# A lower bound that keeps the on-site repulsion, by freezing one spin at a time: one N–O σ bond and two unpaired electrons of the triplet [CH]ON=C with its C1–O–N–C4 dihedral at 90°

The triplet C₂H₃NO (SMILES [CH]ON=C, with its heavy atoms numbered from the left), turned about its O–N bond so that the dihedral C1–O–N–C4 is 90° (from 0°). Bond lengths in Å: O–N 1.32. We keep 4 electrons in 4 atom-centred combinations of ROHF/6-31G orbitals of the triplet, and freeze the other 26. They are 1 = sp(O→N), 2 = sp(N→O), 3 = sp(C1), 4 = p(C1). Only the Coulomb integrals (pp|qq) and the larger exchange integrals (pq|pq) are kept, and the mean field of the others is included in h.

H = Σ h_pq E_pq + ½ Σ (pq|rs) (E_pq E_rs − δ_qr E_ps), where E_pq = a†_p↑ a_q↑ + a†_p↓ a_q↓. It is defined by these rounded integrals, in units of 10 millihartree, with h_pq = h_qp and (pq|rs) = (qp|rs) = (rs|pq). Any others are zero.
h11 = −216, h22 = −163, h33 = −156, h44 = −146, h12 = −53, h13 = −5, h14 = 1, h23 = −1, h24 = 1
(11|11) = 103, (11|22) = 56, (11|33) = 34, (11|44) = 37, (22|22) = 92, (22|33) = 24, (22|44) = 25, (33|33) = 61, (33|44) = 50, (44|44) = 54
(34|34) = 5

Proved bounds are rounded outwards, gaps and percentages come from the printed bounds, and a number after “at most” is rounded up. Means, estimates and other approximate numbers below are rounded one at a time, so a list of them can miss its exact total in the last digit, and one that shows as zero may just be small.

The aim is to bound the lowest energy E of 4 electrons from below, by an argument whose matrices have only one row for each orbital. Write n1 = E_11, T12 = E_12 + E_21 and so on, and |A|² = A†A.

## A trial state

For an upper bound use a Gutzwiller state ψ. Start from the determinant with these molecular orbitals, given as unnormalized combinations of orbitals 1 to 4:
two electrons in (20, 18, 1, 0)
one up electron in each of (0, −1, 20, 0) and (0, 0, 0, 1)
Expand it in occupations of the original orbitals, and multiply each term by g_p for every doubly occupied p, with g = (0.9, 0.75, 0.95, 1).
Summing exactly over its 9 determinants gives, for the occupations and the main hops,
⟨n1⟩ ≈ 1.16, ⟨n2⟩ ≈ 0.84, ⟨n3⟩ ≈ 1.00, ⟨n4⟩ ≈ 1.00, ⟨T12⟩ ≈ 1.94, ⟨T13⟩ ≈ 0.10, ⟨T34⟩ ≈ 0.00
The one-electron part of H has the mean −792.42 and the repulsion 242.85, both rounded up, so E ≤ −549.57.

## Dropping the fluctuations

Measure the charges from round values near their means, δn = n − (1.2, 0.8, 1, 1), and let W = ½ Σ (pp|qq) δn_p δn_q, summed over all p and q. Each exchange integral contributes ½ (pq|pq)(T_pq² − n_p − n_q) to H. Centre its square in the same way, and let
X = 2.5 T34²
Then
H − W − X = −389.26 − 28.1 n1 − 19.2 n2 − 18 n3 − 7.1 n4 − 53 T12 − 5 T13 + T14 − T23 + T24
Call the matrix of this one-electron operator F. Its eigenvalues, rounded down and checked exactly, are −77.19, −17.83, −7.08 and 29.68. The Coulomb matrix (pp|qq) is positive definite, so dropping W and X and filling the lowest levels gives Onsager's bound, E ≥ −389.26 − 2·77.19 − 2·17.83 = −579.3.

That is about 29.73 below the upper bound, and ⟨W⟩ in ψ accounts for 16.62 of it, because hopping keeps the charges fluctuating:
⟨δn1²⟩ ≈ 0.40, ⟨δn2²⟩ ≈ 0.40, ⟨δn3²⟩ ≈ 0.00, ⟨δn4²⟩ ≈ 0.00

## How much on-site repulsion can be kept

The next argument can handle on-site terms ½ u_p δn_p², so take as much of them out of W as leaves the rest a sum of squares. Then Σ u_p c_p² can't exceed Σ (pp|qq) c_p c_q for any charges c that add up to zero. The tightest limits from moving one charge between two orbitals, along with the tightest for each orbital, are
u1 + u2 ≤ 83, u1 + u4 ≤ 83, u3 + u4 ≤ 15
Each unit of u_p gains about ½ ⟨δn_p²⟩, and the estimates here use unrounded values. Equal values can go up to about 7.2, for an estimated gain of 2.9. By this estimate, it is better to spend where the fluctuation is largest for its coefficient in these limits. Within the limits from every possible c, we maximize a weighted sum of the √(u_p + ū), where ū is the limit for equal values. We try weighting by the fluctuations, and then by how fast each u_p raises the next argument's bound, and keep the u with the higher bound. Tuning numerically gives
u = (31, 47, 8, 5), with an estimated gain of 15.6.
With these values, the rest of W is smallest on a pattern of charges near c = (−1, 1, −2, 2), which gives the limit u1 + u2 + 4 u3 + 4 u4 ≤ 135.
The δn add up to zero, so eliminate δn4 from W′ = W − ½ Σ u_p δn_p² and complete the square in each of the others in turn. The weights are about 24, 2.3 and 0.53, all positive, so W′ ≥ 0, and dropping it leaves a Hubbard model.

## Freezing one spin at a time

Let z_p = n_p − 1 and s_pσ = 2 a†_pσ a_pσ − 1, which is ±1. Then ½ u_p z_p² = Δ_p (1 + s_p↑ s_p↓), with Δ = u/4. Following Langer and Mattis, give half of this interaction to each spin. The up electrons then move in a potential ±Δ_p that the down electrons set:
K↑ = Σ M_pq (a†_p↑ a_q↑ − ½ δ_pq), with M_pq = f_pq + δ_pq Δ_p s_p↓,
and likewise for K↓. Off the diagonal, f = F. On it, f_pp = F_pp − u_p z̄_p − μ − v_p, where z̄ = z − δn is roughly the mean of z, and μ is a chemical potential, which is tuned, and usually puts zero between the filled and empty eigenvalues of f, or near a half-filled one. The terms v_p z_p are held back to cancel ones that the squares will produce, so v is adjusted to match those, both before and after the squares are rounded. Take
Δ = (7.75, 11.75, 2, 1.25)
z̄ = (0.2, −0.2, 0, 0)
μ = −11
v = (−1.5, 2.4, −1.8, 1.1)
Then f has the diagonal (−21.8, −1.2, −5.2, 2.8). The constant gains tr F + Σ Δ + ½ Σ u z̄² + μ Σ z, and becomes −389.26 − 72.4 + 22.75 + 1.56 = −437.35. So
H ≥ K↑ + K↓ − 437.35 − 1.5 z1 + 2.4 z2 − 1.8 z3 + 1.1 z4

For two vectors χ and φ, let C = Σ χ_p a_p↑ and B = Σ (Mφ)_p a_p↑. The s_p↓ commute with every a_q↑, so B†B + BB† is just |Mφ|², and the terms with six fermion operators cancel between these two squares:
|wC + B|² + |wC† − B†|² = w² |χ|² + |Mφ|² + w ([C†, B] + [B†, C])
If the χ and φ run over dual bases, the commutators add up to 4K↑. Since s² = 1, |Mφ|² = φ·Qφ + 2 Σ Δ_p φ_p (fφ)_p s_p↓, where Q = f² + Δ². So, dividing by 4w and adding the two spins,
K↑ + K↓ ≥ −Σ (w |χ|² + φ·Qφ/w)/2 − Σ r_p z_p, with r_p = Δ_p Σ φ_p (fφ)_p/w,
where the unlabelled sums run over the basis, and each member has its own w > 0. Call the first sum the cost. The lower triangle of Q, rounded, is
1: 3370
2: 1225, 2951
3: 188, 271, 57
4: −72, −51, −6, 11

## Choosing the basis

The simplest choice makes χ = φ each orbital in turn, with w = √Q_pp. The cost is then about 58.1 + 54.3 + 7.6 + 3.4 = 123.4, which would give about −560.8 if the terms in z still cancelled. That wastes the off-diagonal part of Q. Replacing the basis vector φ⁽ᵏ⁾ by φ⁽ᵏ⁾ − x φ⁽ʲ⁾, and χ⁽ʲ⁾ by χ⁽ʲ⁾ + x χ⁽ᵏ⁾, keeps the bases dual. To second order it is best at x = Q_jk/(w_j (w_j + w_k)), where it gains Q_jk²/(2 w_j w_k (w_j + w_k)). These are the pairs with a Q_jk that is not rounded to zero, or the twelve largest if there are more, worked out from the unrounded Q.

| j, k | x | estimated gain |
| --- | --- | --- |
| 1, 2 | 0.19 | 2.12 |
| 1, 3 | 0.05 | 0.61 |
| 1, 4 | −0.02 | 0.22 |
| 2, 3 | 0.08 | 1.45 |
| 2, 4 | −0.02 | 0.12 |
| 3, 4 | −0.07 | 0.06 |

No basis can bring the cost below the trace of √Q, which is about 118.9. That is reached when Σ w χχᵀ = √Q, so take the χ from completing squares in √Q, which to first order gives the x above. We choose the basis before the last adjustment of v, and so with a Q slightly different from the one shown. The dual vectors φ form a triangular matrix. Round it to one decimal, move entries below its diagonal by 0.1 where that lowers the cost, and drop those that gain almost nothing. The χ are then the exact duals of the φ, and are shown rounded. Each w is near √(φ·Qφ/|χ|²), and each cost (w |χ|² + φ·Qφ/w)/2 is rounded up.

| φ | χ | φ·Qφ | w | cost |
| --- | --- | --- | --- | --- |
| (1, 0, 0, 0) | (1, 0.2, 0.02, 0) | 3370 | 57 | 59.22 |
| (−0.2, 1, 0, 0) | (0, 1, 0.1, −0.01) | 2595.3 | 51 | 51.21 |
| (0, −0.1, 1, 0) | (0, 0, 1, −0.1) | 32.27 | 5.6 | 5.71 |
| (0, 0, 0.1, 1) | (0, 0, 0, 1) | 10.8 | 3.3 | 3.29 |

They give r ≈ (−1.486, 2.350, −1.853, 1.061). Since |z_p| ≤ 1, what is left of Σ (v_p − r_p) z_p is at least −0.16. Hence
E ≥ −437.35 − 59.22 − 51.21 − 5.71 − 3.29 − 0.16 = −556.94
which closes 75% of the gap between Onsager's bound and the upper bound.

## Where the slack is

The lower bound is at most 7.37 below the upper bound. Evaluating each nonnegative part in ψ shows where that slack lies.

| part | slack |
| --- | --- |
| W′, the repulsion that was dropped | 1.06 |
| X, the exchange squares | 0.01 |
| the squares of the first row | 0.26 |
| the squares of the second row | 0.13 |
| the squares of the third row | 3.71 |
| the squares of the fourth row | 2.03 |
| rounding, and the leftover terms in z | 0.17 |

## Result

So −556.94 ≤ E ≤ −549.57 is proved for this Hamiltonian. The window is 7.37 wide (about 74 millihartree). Diagonalizing in floating point gives E ≈ −549.61, which isn't part of the proof.

# The same method for two Si–H σ bonds and one unpaired electron of H₃Si···H···SiH₃ with H1 1.47 Å from Si2 and 2.75 Å from Si6

The reacting complex H₃Si···H···SiH₃, with H1 1.47 Å from Si2 and 2.75 Å from Si6, in a straight line. Bond lengths in Å: Si2–H3 1.46. We keep 5 electrons in 5 atom-centred combinations of ROHF/cc-pVDZ orbitals of the doublet, and freeze the other 30. They are 1 = s(H1), 2 = sp(Si2→H1), 3 = sp(Si2→H3), 4 = s(H3), 5 = sp(Si6). Only the Coulomb integrals (pp|qq) and the larger exchange integrals (pq|pq) are kept, and the mean field of the others is included in h.

H = Σ h_pq E_pq + ½ Σ (pq|rs) (E_pq E_rs − δ_qr E_ps), where E_pq = a†_p↑ a_q↑ + a†_p↓ a_q↓. It is defined by these rounded integrals, in units of 10 millihartree, with h_pq = h_qp and (pq|rs) = (qp|rs) = (rs|pq). Any others are zero.
h11 = −166, h22 = −146, h33 = −143, h44 = −153, h55 = −101, h12 = −28, h13 = −4, h14 = −1, h15 = −7, h23 = −4, h24 = −4, h25 = 1, h34 = −28, h35 = 1, h45 = −1
(11|11) = 79, (11|22) = 39, (11|33) = 29, (11|44) = 22, (11|55) = 25, (22|22) = 46, (22|33) = 38, (22|44) = 28, (22|55) = 16, (33|33) = 46, (33|44) = 39, (33|55) = 14, (44|44) = 78, (44|55) = 12, (55|55) = 42
(23|23) = 4

The aim is to bound the lowest energy E of 5 electrons from below, by an argument whose matrices have only one row for each orbital.

## A trial state

For an upper bound use a Gutzwiller state ψ. Start from the determinant with these molecular orbitals, given as unnormalized combinations of orbitals 1 to 5:
two electrons in each of (20, 17, 1, 0, 4) and (0, 1, 14, 20, −1)
one up electron in (−1, −4, 0, 1, 20)
Expand it in occupations of the original orbitals, and multiply each term by g_p for every doubly occupied p, with g = (0.8, 0.85, 1, 0.65, 0.6).
Summing exactly over its 100 determinants gives, for the occupations and the main hops,
⟨n1⟩ ≈ 1.09, ⟨n2⟩ ≈ 0.91, ⟨n3⟩ ≈ 0.89, ⟨n4⟩ ≈ 1.11, ⟨n5⟩ ≈ 1.00, ⟨T12⟩ ≈ 1.93, ⟨T15⟩ ≈ 0.30, ⟨T23⟩ ≈ 0.13, ⟨T34⟩ ≈ 1.94
The one-electron part of H has the mean −822.947 and the repulsion 280.593, both rounded up, so E ≤ −542.35.

## Dropping the fluctuations

Measure the charges from round values near their means, δn = n − (1.1, 0.9, 0.9, 1.1, 1), and let W = ½ Σ (pp|qq) δn_p δn_q, summed over all p and q. Each exchange integral contributes ½ (pq|pq)(T_pq² − n_p − n_q) to H. Centre its square in the same way, and let
X = 2(T23 − 0.1)²
Then
H − W − X = −412.015 − 8.2 n1 − 5.7 n2 − 3.6 n3 − 9.7 n4 − 12.3 n5 − 28 T12 − 4 T13 − T14 − 7 T15 − 3.6 T23 − 4 T24 + T25 − 28 T34 + T35 − T45
Its eigenvalues, rounded down and checked exactly, are −41.46, −29.33, −12.36, 19.99 and 23.64. The Coulomb matrix (pp|qq) is positive definite, so dropping W and X and filling the lowest levels gives Onsager's bound, E ≥ −412.015 − 2·41.46 − 2·29.33 − 12.36 = −565.955.

That is about 23.61 below the upper bound, and ⟨W⟩ in ψ accounts for 18.99 of it, because hopping keeps the charges fluctuating:
⟨δn1²⟩ ≈ 0.40, ⟨δn2²⟩ ≈ 0.40, ⟨δn3²⟩ ≈ 0.39, ⟨δn4²⟩ ≈ 0.39, ⟨δn5²⟩ ≈ 0.02

## How much on-site repulsion can be kept

The next argument can handle on-site terms ½ u_p δn_p², so take as much of them out of W as leaves the rest a sum of squares. Then Σ u_p c_p² can't exceed Σ (pp|qq) c_p c_q for any charges c that add up to zero. The tightest limits from moving one charge between two orbitals, along with the tightest for each orbital, are
u1 + u2 ≤ 47, u2 + u3 ≤ 16, u2 + u5 ≤ 56, u3 + u4 ≤ 46
W is smallest on a pattern of charges near c = (1, −4, 4, −1, 0), which gives the limit u1 + 16 u2 + 16 u3 + u4 ≤ 201.
Equal values can go up to about 5.8, for an estimated gain of 4.7. Tuning numerically gives
u = (33, 3, 0, 42, 24), with an estimated gain of 15.8.
With these values, the rest of W is smallest on a pattern of charges near c = (1, −2, 3, −2, 0), which gives the limit u1 + 4 u2 + 9 u3 + 4 u4 ≤ 219.
The δn add up to zero, so eliminate δn5 from W′ = W − ½ Σ u_p δn_p² and complete the square in each of the others in turn. The weights are about 7.0, 5.4, 2.5 and 0.65, all positive, so W′ ≥ 0, and dropping it leaves a Hubbard model.

## Freezing one spin at a time

Take
Δ = (8.25, 0.75, 0, 10.5, 6)
z̄ = (0.1, −0.1, −0.1, 0.1, 0)
μ = −11
v = (−0.8, 0.1, 0, −1.4, −0.7)
Then f has the diagonal (0.3, 5.5, 7.4, −1.5, −0.6). The constant gains tr F + Σ Δ + ½ Σ u z̄² + μ Σ z, and becomes −412.015 − 39.5 + 25.5 + 0.39 = −425.625. So
H ≥ K↑ + K↓ − 425.625 − 0.8 z1 + 0.1 z2 − 1.4 z4 − 0.7 z5

The lower triangle of Q, rounded, is
1: 918
2: −151, 845
3: 91, 179, 869
4: 232, 112, −148, 915
5: −29, 201, 59, −23, 88

## Choosing the basis

The simplest choice makes χ = φ each orbital in turn, with w = √Q_pp. The cost is then about 30.3 + 29.1 + 29.5 + 30.2 + 9.4 = 128.5, which would give about −554.1 if the terms in z still cancelled. That wastes the off-diagonal part of Q. These are the pairs with a Q_jk that is not rounded to zero, or the twelve largest if there are more, worked out from the unrounded Q.

| j, k | x | estimated gain |
| --- | --- | --- |
| 1, 2 | −0.08 | 0.22 |
| 1, 3 | 0.05 | 0.08 |
| 1, 4 | 0.13 | 0.49 |
| 1, 5 | −0.02 | 0.04 |
| 2, 3 | 0.10 | 0.32 |
| 2, 4 | 0.06 | 0.12 |
| 2, 5 | 0.18 | 1.93 |
| 3, 4 | −0.08 | 0.21 |
| 3, 5 | 0.05 | 0.16 |
| 4, 5 | −0.02 | 0.02 |

No basis can bring the cost below the trace of √Q, which is about 124.1. That is reached when Σ w χχᵀ = √Q, so take the χ from completing squares in √Q, which to first order gives the x above.

| φ | χ | φ·Qφ | w | cost |
| --- | --- | --- | --- | --- |
| (1, 0, 0, 0, 0) | (1, −0.1, 0.09, 0.181, −0.02) | 918.2 | 30 | 31.08 |
| (0.1, 1, 0, 0, 0) | (0, 1, 0.1, 0.09, 0.2) | 824 | 28 | 29.53 |
| (−0.1, −0.1, 1, 0, 0) | (0, 0, 1, −0.1, 0) | 829.4 | 29 | 28.95 |
| (−0.2, −0.1, 0.1, 1, 0) | (0, 0, 0, 1, 0) | 810 | 28 | 28.47 |
| (0, −0.2, 0, 0, 1) | (0, 0, 0, 0, 1) | 41.63 | 6.4 | 6.46 |

They give r ≈ (−0.7856, 0.0763, 0.0000, −1.3875, −0.7500). Since |z_p| ≤ 1, what is left of Σ (v_p − r_p) z_p is at least −0.11. Hence
E ≥ −425.625 − 31.08 − 29.53 − 28.95 − 28.47 − 6.46 − 0.11 = −550.225
which closes 67% of the gap between Onsager's bound and the upper bound.

## Where the slack is

The lower bound is at most 7.88 below the upper bound.

| part | slack |
| --- | --- |
| W′, the repulsion that was dropped | 3.23 |
| X, the exchange squares | 1.97 |
| the squares of the first row | 0.33 |
| the squares of the second row | 0.48 |
| the squares of the third row | 0.75 |
| the squares of the fourth row | 0.51 |
| the squares of the fifth row | 0.46 |
| rounding, and the leftover terms in z | 0.13 |
| rounding of the total and of the rows above | 0.02 |

## Result

So, rounding outwards, −550.23 ≤ E ≤ −542.35 is proved for this Hamiltonian. The window is 7.88 wide (about 79 millihartree). Diagonalizing in floating point gives E ≈ −542.48, which isn't part of the proof.

# The same method for 5 electrons in 5 orbitals of H₃Si···H···SiH₃ with H1 1.58 Å from Si2 and 1.86 Å from Si6

The reacting complex H₃Si···H···SiH₃, with H1 1.58 Å from Si2 and 1.86 Å from Si6, in a straight line. Bond lengths in Å: Si2–H3 1.46. We keep 5 electrons in 5 atom-centred combinations of ROHF/cc-pVDZ orbitals of the doublet, and freeze the other 30. They are 1 = s(H1), 2 = sp(Si2), 3 = sp(Si6), 4 = sp(Si2→H3), 5 = s(H3). Only the Coulomb integrals (pp|qq) and the larger exchange integrals (pq|pq) are kept, and the mean field of the others is included in h.

H = Σ h_pq E_pq + ½ Σ (pq|rs) (E_pq E_rs − δ_qr E_ps), where E_pq = a†_p↑ a_q↑ + a†_p↓ a_q↓. It is defined by these rounded integrals, in units of 10 millihartree, with h_pq = h_qp and (pq|rs) = (qp|rs) = (rs|pq). Any others are zero.
h11 = −176, h22 = −149, h33 = −116, h44 = −146, h55 = −154, h12 = −26, h13 = −19, h14 = −4, h23 = 2, h24 = −4, h25 = −3, h34 = 1, h35 = −1, h45 = −28
(11|11) = 83, (11|22) = 39, (11|33) = 34, (11|44) = 28, (11|55) = 21, (22|22) = 45, (22|33) = 20, (22|44) = 38, (22|55) = 28, (33|33) = 43, (33|44) = 16, (33|55) = 14, (44|44) = 46, (44|55) = 39, (55|55) = 78
(24|24) = 4

The aim is to bound the lowest energy E of 5 electrons from below, by an argument whose matrices have only one row for each orbital.

## A trial state

For an upper bound use a Gutzwiller state ψ. Start from the determinant with these molecular orbitals, given as unnormalized combinations of orbitals 1 to 5:
two electrons in each of (20, 15, 13, 1, 0) and (0, 1, −1, 14, 20)
one up electron in (−1, −7, 10, 0, 1)
Expand it in occupations of the original orbitals, and multiply each term by g_p for every doubly occupied p, with g = (0.85, 0.75, 0.65, 1, 0.65).
Summing exactly over its 100 determinants gives, for the occupations and the main hops,
⟨n1⟩ ≈ 1.09, ⟨n2⟩ ≈ 0.90, ⟨n3⟩ ≈ 1.01, ⟨n4⟩ ≈ 0.89, ⟨n5⟩ ≈ 1.11, ⟨T12⟩ ≈ 1.63, ⟨T13⟩ ≈ 1.06, ⟨T24⟩ ≈ 0.14, ⟨T45⟩ ≈ 1.94
The one-electron part of H has the mean −861.237 and the repulsion 297.937, both rounded up, so E ≤ −563.30.

## Dropping the fluctuations

Measure the charges from round values near their means, δn = n − (1.1, 0.9, 1, 0.9, 1.1), and let W = ½ Σ (pp|qq) δn_p δn_q, summed over all p and q. Each exchange integral contributes ½ (pq|pq)(T_pq² − n_p − n_q) to H. Centre its square in the same way, and let
X = 2(T24 − 0.1)²
Then
H − W − X = −429.83 − 8.8 n1 − 5.1 n2 − 9.3 n3 − 5.7 n4 − 9.8 n5 − 26 T12 − 19 T13 − 4 T14 + 2 T23 − 3.6 T24 − 3 T25 + T34 − T35 − 28 T45
Its eigenvalues, rounded down and checked exactly, are −42.32, −32.92, −9.53, 19.64 and 26.4. The Coulomb matrix (pp|qq) is positive definite, so dropping W and X and filling the lowest levels gives Onsager's bound, E ≥ −429.83 − 2·42.32 − 2·32.92 − 9.53 = −589.84.

That is about 26.54 below the upper bound, and ⟨W⟩ in ψ accounts for 21.49 of it, because hopping keeps the charges fluctuating:
⟨δn1²⟩ ≈ 0.41, ⟨δn2²⟩ ≈ 0.36, ⟨δn3²⟩ ≈ 0.20, ⟨δn4²⟩ ≈ 0.39, ⟨δn5²⟩ ≈ 0.39

## How much on-site repulsion can be kept

The next argument can handle on-site terms ½ u_p δn_p², so take as much of them out of W as leaves the rest a sum of squares. Then Σ u_p c_p² can't exceed Σ (pp|qq) c_p c_q for any charges c that add up to zero. The tightest limits from moving one charge between two orbitals, along with the tightest for each orbital, are
u1 + u2 ≤ 50, u2 + u3 ≤ 48, u2 + u4 ≤ 15, u4 + u5 ≤ 46
W is smallest on a pattern of charges near c = (−1, 4, 0, −4, 1), which gives the limit u1 + 16 u2 + 16 u4 + u5 ≤ 183.
Equal values can go up to about 5.3, for an estimated gain of 4.6. Tuning numerically gives
u = (29, 3, 22, 0, 40), with an estimated gain of 16.4.
With these values, the rest of W is smallest on a pattern of charges near c = (2, −1, −2, 0, 1), which gives the limit 4 u1 + u2 + 4 u3 + u5 ≤ 251.
The δn add up to zero, so eliminate δn5 from W′ = W − ½ Σ u_p δn_p² and complete the square in each of the others in turn. The weights are about 25, 4.2, 0.47 and 0.70, all positive, so W′ ≥ 0, and dropping it leaves a Hubbard model.

## Freezing one spin at a time

Take
Δ = (7.25, 0.75, 5.5, 0, 10)
z̄ = (0.1, −0.1, 0, −0.1, 0.1)
μ = −9
v = (−0.5, 0.2, −0.7, 0, −1.1)
Then f has the diagonal (−2.2, 4, 0.4, 3.3, −3.7). The constant gains tr F + Σ Δ + ½ Σ u z̄² + μ Σ z, and becomes −429.83 − 38.7 + 23.5 + 0.36 = −444.67. So
H ≥ K↑ + K↓ − 444.67 − 0.5 z1 + 0.2 z2 − 0.7 z3 − 1.1 z5

The lower triangle of Q, rounded, is
1: 1110
2: −70, 719
3: −22, 502, 397
4: 70, 164, 101, 825
5: 209, 98, −31, 21, 908

## Choosing the basis

The simplest choice makes χ = φ each orbital in turn, with w = √Q_pp. The cost is then about 33.3 + 26.8 + 19.9 + 28.7 + 30.1 = 138.8, which would give about −583.5 if the terms in z still cancelled. That wastes the off-diagonal part of Q. These are the pairs with a Q_jk that is not rounded to zero, or the twelve largest if there are more, worked out from the unrounded Q.

| j, k | x | estimated gain |
| --- | --- | --- |
| 1, 2 | −0.04 | 0.05 |
| 1, 3 | −0.01 | 0.01 |
| 1, 4 | 0.03 | 0.04 |
| 1, 5 | 0.10 | 0.34 |
| 2, 3 | 0.40 | 5.05 |
| 2, 4 | 0.11 | 0.31 |
| 2, 5 | 0.06 | 0.10 |
| 3, 4 | 0.10 | 0.18 |
| 3, 5 | −0.03 | 0.02 |
| 4, 5 | 0.01 | 0.00 |

No basis can bring the cost below the trace of √Q, which is about 129.1. That is reached when Σ w χχᵀ = √Q, so take the χ from completing squares in √Q, which to first order gives the x above.

| φ | χ | φ·Qφ | w | cost |
| --- | --- | --- | --- | --- |
| (1, 0, 0, 0, 0) | (1, 0, 0, 0, 0.1) | 1110 | 33 | 33.49 |
| (0, 1, 0, 0, 0) | (0, 1, 0.6, 0.1, 0.06) | 718.5 | 23 | 31.42 |
| (0, −0.6, 1, 0, 0) | (0, 0, 1, 0, −0.4) | 53.4 | 6.8 | 7.88 |
| (0, −0.1, 0, 1, 0) | (0, 0, 0, 1, 0) | 799.3 | 28 | 28.28 |
| (−0.1, −0.3, 0.4, 0, 1) | (0, 0, 0, 0, 1) | 799 | 28 | 28.27 |

They give r ≈ (−0.49, 0.17, −0.61, 0.00, −1.14). Since |z_p| ≤ 1, what is left of Σ (v_p − r_p) z_p is at least −0.17. Hence
E ≥ −444.67 − 33.49 − 31.42 − 7.88 − 28.28 − 28.27 − 0.17 = −574.18
which closes 59% of the gap between Onsager's bound and the upper bound.

## Where the slack is

The lower bound is at most 10.88 below the upper bound.

| part | slack |
| --- | --- |
| W′, the repulsion that was dropped | 5.05 |
| X, the exchange squares | 1.97 |
| the squares of the first row | 0.39 |
| the squares of the second row | 0.77 |
| the squares of the third row | 1.34 |
| the squares of the fourth row | 0.70 |
| the squares of the fifth row | 0.47 |
| rounding, and the leftover terms in z | 0.19 |

## Result

So −574.18 ≤ E ≤ −563.30 is proved for this Hamiltonian. The window is 10.88 wide (about 109 millihartree). Diagonalizing in floating point gives E ≈ −563.45, which isn't part of the proof.